Using the spin of an open shell in a 2-RDM bound: one Si=C bond and one unpaired electron of the radical C=CC[C]=[SiH2] with its C4–Si bond stretched to 2.10 Å

The radical C₄H₇Si (SMILES C=CC[C]=[SiH2], with its heavy atoms numbered from the left), with its C4–Si bond stretched from 1.77 to 2.10 Å. We keep 5 electrons in 5 atom-centred combinations of ROHF/6-31G* orbitals of the doublet, and freeze the other 40. They are 1 = sp(C4→Si), 2 = sp(Si→C4), 3 = p(C4), 4 = p(Si), 5 = sp(C4).

H = Σ h_pq E_pq + ½ Σ (pq|rs)(E_pq E_rs − δ_qr E_ps), where E_pq = a_p†a_q + b_p†b_q, and a and b annihilate up and down electrons. Our bounds are for this finite model, defined by these rounded integrals, with h_pq = h_qp, (pq|rs) = (qp|rs) = (rs|pq) and all others zero. Repulsion integrals under 3 were replaced by their mean field. All energies are in millihartree.
h11 = −2302, h22 = −1612, h33 = −1921, h44 = −1292, h55 = −1905, h12 = −280, h13 = 22, h14 = −19, h15 = −70, h23 = −12, h24 = −51, h25 = 28, h34 = −46, h35 = 7, h45 = −11
(11|11) = 765, (11|22) = 371, (11|33) = 568, (11|44) = 266, (11|55) = 530, (22|22) = 463, (22|33) = 295, (22|44) = 349, (22|55) = 278, (33|33) = 583, (33|44) = 228, (33|55) = 506, (44|44) = 362, (44|55) = 215, (55|55) = 584
(12|12) = 10, (13|13) = 76, (15|15) = 56, (23|23) = 6, (24|24) = 42, (25|25) = 9, (34|34) = 4, (35|35) = 37
(11|12) = 7, (11|13) = 8, (11|15) = −17, (11|24) = 11, (11|34) = −10, (11|35) = 11, (22|12) = 17, (22|13) = 5, (22|15) = −15, (22|23) = 9, (22|24) = 7, (22|25) = −21, (22|35) = 5, (33|13) = −14, (33|23) = −8, (33|24) = 6, (33|25) = 14, (33|34) = −14, (33|35) = −6, (44|13) = 7, (44|15) = −4, (44|23) = 8, (44|24) = 18, (44|25) = −10, (44|34) = −3, (44|35) = 6, (44|45) = −3, (55|13) = 7, (55|15) = 27, (55|23) = −5, (55|24) = 8, (55|25) = 25, (55|34) = −13, (55|35) = −5, (55|45) = −3
(12|25) = −3, (12|34) = 4, (13|15) = 8, (13|23) = 8, (13|24) = 14, (13|35) = 17, (13|45) = −3, (15|24) = 3, (15|25) = 7, (23|24) = 7, (23|35) = 5, (24|34) = 3

How cheaply can we narrow the window on the energy E of the lowest doublet, and how much comes from its spin alone? The variational 2-RDM (two-electron reduced density matrix) lower bound, or bootstrap, is a semidefinite program. Its unknowns are the one- and two-body moments (expectation values), and it minimizes ⟨H⟩ under conditions that the true state meets. The moments that it finds, the minimizer, need not be those of any state. They can be taken real, and averaged over spin rotations. For an open shell, averaging over rotations makes the program smaller but the bound weaker. We start with the sum rules ⟨N⟩ = 5, ⟨E_pq N⟩ = 5⟨E_pq⟩ and ⟨S²⟩ = ¾, and with ⟨O†O⟩ ≥ 0 for every O that removes two electrons (the P condition), adds two (Q) or moves one (G). Our plan from the start is to take the state with Sz = S in place of the average over rotations. In the first step we compare that with some cheap conditions, and then we set a target for the gap. At each later step we try further conditions, going on to larger ones, up to a limit, if none gains much. We shortlist them by their results, and from that list keep the cheapest that meets the target, or else the cheapest that gains at least half as much as the best.

For orbital 1, say, α1 = a1†a1, β1 = b1†b1, α1′ = 1 − α1, n1 = E11, q1 = n1 − 1, S1 is its spin, and s1 projects on single occupation. A configuration lists the number of electrons in each orbital. The upper bound comes from a trial state, here the lowest doublet eigenvector, at −6112.000. Its main configurations, with their weights rounded down, are 11111 42.1%, 20111 20.2%, 02111 8.8%, 11201 6.1%, 20021 5.2%, 11021 4.8%. Numbers are computed in floating point unless they are called proved. Proved bounds are rounded outwards. Unproved energies and gains can be off by 1 in their last digit, as we round them so that they add up. Working uses the printed numbers, an expectation value given without working uses the unrounded moments, and a 0 may be a small number rounded.

Step 1. P, Q and G give −6121.006, which leaves a gap of 9.006. We show a few of the moments, rounded, in units of 10⁻⁴. We mostly pick ones that differ a lot from the trial state's, or that a test below depends on.
moment | meaning | trial state | minimizer
q3 | excess electrons in p(C4) | 122 | −45
q5 | excess electrons in sp(C4) | −591 | −402
S1·S4 | spin correlation of sp(C4→Si) and p(Si) | −475 | −609
S3·S5 | spin correlation of p(C4) and sp(C4) | 1208 | 1394
E31² | a pair from sp(C4→Si) to p(C4) | −130 | −329
E42² | a pair from sp(Si→C4) to p(Si) | −161 | −315
E41E32 | electrons from sp(C4→Si) to p(Si) and from sp(Si→C4) to p(C4) | 364 | 668
Against the trial state, the minimizer changes the terms of H that move no electrons by −11.78. Among the others, it saves most on moving a pair from sp(C4→Si) to p(C4) (−1.51), then a pair from sp(Si→C4) to p(Si) (−0.64), then an electron from sp(Si→C4) to sp(C4) (−0.61).

In this step we search separately for inequalities that involve the total spin, and reserve up to two numbered tests for them, even if other kinds of test promise more. To find the other numbered tests, we scan thousands of simple inequalities and equations at the minimizer, and pick a few that it breaks, favouring short ones with a large estimated gain. For contrast, we sometimes add one that it meets.

(1) While sp(C4) holds one electron, the other orbitals have spin 0 or 1, to make ½ in all. Then S5·S = ½(S² + S5² − (S − S5)²) is ¾ or −¼. So S5·S ≤ ¾ s5.
⟨S5·S⟩ = ⟨¾ s5 + S1·S5 + S2·S5 + S3·S5 + S4·S5⟩ = ¾(9247) + 177 + (−117) + 1394 + (−1693) ≈ 6696
⟨¾ s5 − S5·S⟩ = ¾(9247) − 6696 ≈ 239, so it holds. The trial state gives 407.

Erdahl's T1 condition is ⟨O†O + OO†⟩ ≥ 0 for any sum O of products of three annihilators. The three-body terms cancel.
(2) This tests the amplitude for moving two electrons from sp(C4→Si) and sp(Si→C4) to p(C4) and p(Si) with the T1 operators u = a3a4b5, v = a1a2b5 and w = b3a4a5, writing (u,v) for ⟨u†v + vu†⟩.
(u,u) = ⟨α3α4β5 + α3′α4′β5′⟩ = ⟨¼ + ¼ q3q4 + ¼ q3q5 + ¼ q4q5 + ⅓ S3·S4 − ⅓ S3·S5 − ⅓ S4·S5⟩ = 2500 + ¼(−2104) + ¼(−275) + ¼(51) + ⅓(−5273) − ⅓(1394) − ⅓(−1693) = 260
(v,v) = ⟨α1α2β5 + α1′α2′β5′⟩ = ⟨¼ + ¼ q1q2 + ¼ q1q5 + ¼ q2q5 + ⅓ S1·S2 − ⅓ S1·S5 − ⅓ S2·S5⟩ = 2500 + ¼(−3806) + ¼(−329) + ¼(−199) + ⅓(−4142) − ⅓(177) − ⅓(−117) ≈ 15.8
(w,w) = ⟨β3α4α5 + β3′α4′α5′⟩ = ⟨¼ + ¼ q3q4 + ¼ q3q5 + ¼ q4q5 − ⅓ S3·S4 − ⅓ S3·S5 + ⅓ S4·S5⟩ = 2500 + ¼(−2104) + ¼(−275) + ¼(51) − ⅓(−5273) − ⅓(1394) + ⅓(−1693) ≈ 2647
(u,v) = ⟨a3†a4†a2a1⟩ = ⟨⅙ E31E42 − ⅙ E41E32⟩ = ⅙(295) − ⅙(668) ≈ −62
(u,w) = ⟨−a3†b5†b3a5⟩ = ⟨⅔ S3·S5⟩ = ⅔(1394) ≈ 929
(v,w) = 0
For O = 3u + 2v − w, (O,O) = 9(260) + 4(15.8) + 2647 + 12(−62) − 6(929) − 4(0) ≈ −1268, which is impossible. The trial state gives 427.

Braces limit O to some orbitals. Three sets in braces give the orbitals for each of O's three factors. We can ask that a few orbitals have a positive reduced density matrix, with only the electron numbers and spins that the other orbitals can complete. Its higher moments are new unknowns, shared with any other condition on those orbitals.
A condition's cost is its number of Lagrange multipliers: one for an equation or inequality, and r(r + 1)/2 for each spin block with r rows, which makes 1000 for P, Q and G. Its least eigenvalue is that of its matrix at the current minimizer, in the moments' units, with a row for each distinct product of operators. Its gain is the rise in the bound when we add it and solve again. A density matrix has a row for each allowed state. Higher moments are chosen to make the least eigenvalue as large as possible, even where kept conditions share them.
Instead of averaging over rotations, we can take the member |ψ⟩ of the multiplet with Sz = S. Its up and down moments are then separate unknowns, the sum rules say that N↑ − 3, N↓ − 2 and S₊ = Σ a_p†b_p annihilate it, and each block has one change in Sz instead of one spin.
To search for good orbitals for a type of condition, we estimate the gains of many choices, solve with up to three of the most promising, and list the best. Other candidates may just take the orbitals of a numbered test. In all we solve with 12 conditions, and list 7.
condition | cost | least eigenvalue | gain
(1) alone | 1 | – | 0.000
(2) with any coefficients | 6 | −92 | 0.323
T1 on {5}{1,3}{2,4} | 46 | −120 | 0.606
density matrix of {3,4,5} | 103 | −19 | 0.703
T1 on {2,4}{4,5}{1,3,5} | 218 | −210 | 2.340
T1 on {2,3,4,5} | 220 | −220 | 1.096
P, Q and G for Sz = S | 2795 | – | 5.233
Taking Sz = S gains most in this table, but we put a low cap on the others' cost. Adding all of T1 instead would gain 6.430 at a cost of 875. As planned, we take Sz = S from now on, and the gap falls to 3.773. We set a target of 0.3.

Step 2.
moment | meaning | trial state | minimizer
q3 | excess electrons in p(C4) | 122 | 64
α3 − β3 | spin density of p(C4) | 2274 | 2339
α5 − β5 | spin density of sp(C4) | 8769 | 8668
S4·S5 | spin correlation of p(Si) and sp(C4) | −1622 | −1696
E31² | a pair from sp(C4→Si) to p(C4) | −130 | −186

(3) In a doublet, the spins of p(Si) and sp(C4) are correlated equally along every axis, since S4·S5 − 3 S4z S5z has spin 2, which can't couple ½ to ½.
⟨S4·S5 − 3 S4z S5z⟩ = ⟨−½ α4α5 + ½ β4α5 + ½ α4β5 − a4†b5†b4a5 − ½ β4β5⟩ = −½(3610) + ½(5498) + ½(361) − 1138 − ½(16) = −21.5, which is impossible.

T2 is like T1, but for products of a creator followed by two annihilators. T2′ extends T2 by letting each of its two squares add its own single annihilators, on any of the same orbitals, to O. Spin-resolved P, Q and G count only the part of O|ψ⟩ whose spin equals its Sz = M ≥ 0. With O′ = [S₊, O] and O″ = [S₊, O′], its squared norm is ⟨O†O⟩ − ⟨O′†O′⟩/(2M + 2) + ⟨O″†O″⟩/(2(2M + 2)(2M + 3)). The quadrupole sum rules say that all two-body operators of spin 2 have zero expectation in a doublet.
We solve with 18 conditions, and list 11.
condition | cost | least eigenvalue | gain
density matrix of {1,2} | 26 | – | 0.000
quadrupole sum rules | 55 | – | 0.361
T1 on {1,2,5} | 92 | −15 | 0.027
T2 on {1,2} | 116 | 45 | 0.000
T2′ on {1,2} | 216 | 13 | 0.000
spin-resolved Q | 380 | −9.0 | 0.061
spin-resolved P | 380 | −14 | 0.067
T1 on {2,4}{1,2,3}{1,3,4} | 526 | −40 | 0.602
T1 on {1,2,3,4} | 620 | −47 | 0.779
T2 on {1,2,3,4,5}†{4}{3,4,5} | 1370 | −32 | 0.160
spin-resolved G | 1600 | −31 | 0.405
We keep T1 on {2,4}{1,2,3}{1,3,4}, and the gap falls to 3.171.

Step 3.
moment | meaning | trial state | minimizer
q3 | excess electrons in p(C4) | 122 | 61
α3 − β3 | spin density of p(C4) | 2274 | 2346
α5 − β5 | spin density of sp(C4) | 8769 | 8639
S4·S5 | spin correlation of p(Si) and sp(C4) | −1622 | −1682
E51 | an electron from sp(C4→Si) to sp(C4) | 1593 | 1634

(4) In a doublet, the spins of p(C4) and p(Si) are correlated equally along every axis, since 3 S3z S4z − S3·S4 has spin 2, which can't couple ½ to ½.
⟨3 S3z S4z − S3·S4⟩ = ⟨½ α3α4 − ½ β3α4 − ½ α3β4 + a3†b4†b3a4 + ½ β3β4⟩ = ½(458) − ½(2703) − ½(4656) + 3417 + ½(42) = −12.5, which is impossible.

We solve with 14 conditions, and list 10.
condition | cost | least eigenvalue | gain
quadrupole sum rules | 55 | – | 0.304
T2 on {1,2} | 116 | 47 | 0.000
density matrix of {2,3,4} | 205 | – | 0.291
spin-resolved Q | 380 | −6.7 | 0.041
spin-resolved P | 380 | −6.8 | 0.057
T1 on {1,2,3,4} | 620 | −13 | 0.177
T1 on {1,2,3,5} | 620 | −19 | 0.372
T1 on {1,2}{3,4}{1,2,3,4,5} | 1128 | −44 | 0.822
T2 on {3,4}†{1,2}{1,2,3,5} | 1300 | −22 | 0.126
spin-resolved G | 1600 | −26 | 0.296
We keep T1 on {1,2}{3,4}{1,2,3,4,5}, and the gap falls to 2.349.

Step 4.
moment | meaning | trial state | minimizer
q3 | excess electrons in p(C4) | 122 | 88
s5 | sp(C4) singly occupied | 9312 | 9249
α3 − β3 | spin density of p(C4) | 2274 | 2343
α5 − β5 | spin density of sp(C4) | 8769 | 8659
E51 | an electron from sp(C4→Si) to sp(C4) | 1593 | 1630
Against the trial state, the minimizer changes the terms of H that move no electrons by −3.52. Among the others, it saves most on moving an electron from sp(C4→Si) to sp(C4) (−0.65), then a pair from sp(C4→Si) to p(C4) (−0.32), then an electron from sp(Si→C4) to sp(C4) (−0.29).

We solve with 15 conditions, and list 12.
condition | cost | least eigenvalue | gain
quadrupole sum rules | 55 | – | 0.190
T2 on {1,2} | 116 | 63 | 0.000
density matrix of {2,3,4} | 205 | – | 0.184
spin-resolved P | 380 | −7.9 | 0.028
spin-resolved Q | 380 | −6.8 | 0.033
T1 on {1,2,4,5} | 620 | −17 | 0.221
T1 on {1,2,3,5} | 620 | −17 | 0.203
T1 on {2,4,5}{2,4,5}{1,3,4,5} | 1178 | −18 | 0.345
T2 on {1,2,5}†{3,4}{1,3,4} | 1212 | −7.7 | 0.012
spin-resolved G | 1600 | −17 | 0.151
all of T1 | 2660 | −39 | 1.398
T2′ on {1,2,3,5}†{1,2,3}{1,2,3} | 3348 | −6.8 | 0.030
We keep all of T1, and the gap falls to 0.951.

Step 5.
moment | meaning | trial state | minimizer
q2q3 | excess electrons in sp(Si→C4) times excess electrons in p(C4) | 594 | 652
q2q4 | excess electrons in sp(Si→C4) times excess electrons in p(Si) | −687 | −746
α4 − β4 | spin density of p(Si) | −1598 | −1581
α5 − β5 | spin density of sp(C4) | 8769 | 8737
E51 | an electron from sp(C4→Si) to sp(C4) | 1593 | 1606

We solve with 8 conditions, and list 7.
condition | cost | least eigenvalue | gain
quadrupole sum rules | 55 | – | 0.051
density matrix of {2,3,4} | 205 | – | 0.108
spin-resolved P | 380 | −0.57 | 0.004
spin-resolved Q | 380 | −1.9 | 0.020
spin-resolved G | 1600 | −4.4 | 0.044
T2′ on {1,2,3,4}†{3,4}{1,2,3,4} | 6272 | −10 | 0.080
T2′ on {1,2,3,4,5}†{1,2,3,4}{1,2,3,4} | 15450 | −19 | 0.459
We keep T2′ on {1,2,3,4,5}†{1,2,3,4}{1,2,3,4}, and the gap falls to 0.492.

Step 6.
moment | meaning | trial state | minimizer
α4 − β4 | spin density of p(Si) | −1598 | −1587
α5 − β5 | spin density of sp(C4) | 8769 | 8751
S2·S3 | spin correlation of sp(Si→C4) and p(C4) | −401 | −409
S2·S5 | spin correlation of sp(Si→C4) and sp(C4) | −142 | −150
E52 | an electron from sp(Si→C4) to sp(C4) | −1420 | −1424

We solve with 7 conditions, and list 6.
condition | cost | least eigenvalue | gain
quadrupole sum rules | 55 | – | 0.022
density matrix of {1,2,4} | 205 | – | 0.033
spin-resolved Q | 380 | −0.77 | 0.006
spin-resolved P | 380 | −0.69 | 0.002
spin-resolved G | 1600 | −2.3 | 0.022
all of T2′ | 36960 | −12 | 0.341
We keep all of T2′, and the gap falls to 0.151.

That meets the target. All three spin-resolved conditions and the quadrupole sum rules, in place of our additions, would leave 2.977. Leaving out each addition in turn would lose 0.000, 0.000, 0.003, 0.000 and 0.341. So T2′ on {1,2,3,4,5}†{1,2,3,4}{1,2,3,4}, the costliest that the target can spare, could now be dropped, which would save 15450 and leave a gap of 0.151. For comparison, P, Q and G for Sz = S would leave 0.951 with all of T1 at a cost of 2660, or 0.154 with all of T2′ at a cost of 36960.

For the conditions that we kept, the Lagrange multipliers write H as a constant plus terms with nonnegative expectation values (a sum-of-squares certificate, too long to print). Rounding them and the trial state, checking in exact arithmetic and rounding the result outwards proves −6112.152 ≤ E ≤ −6112.000.
Evaluating the certificate in the trial state shows where the remaining gap is, rounded so as to add up: 0.005 in Q, 0.058 in G, 0.003 in all of T1 and 0.085 in all of T2′. The other conditions have under 0.001 each.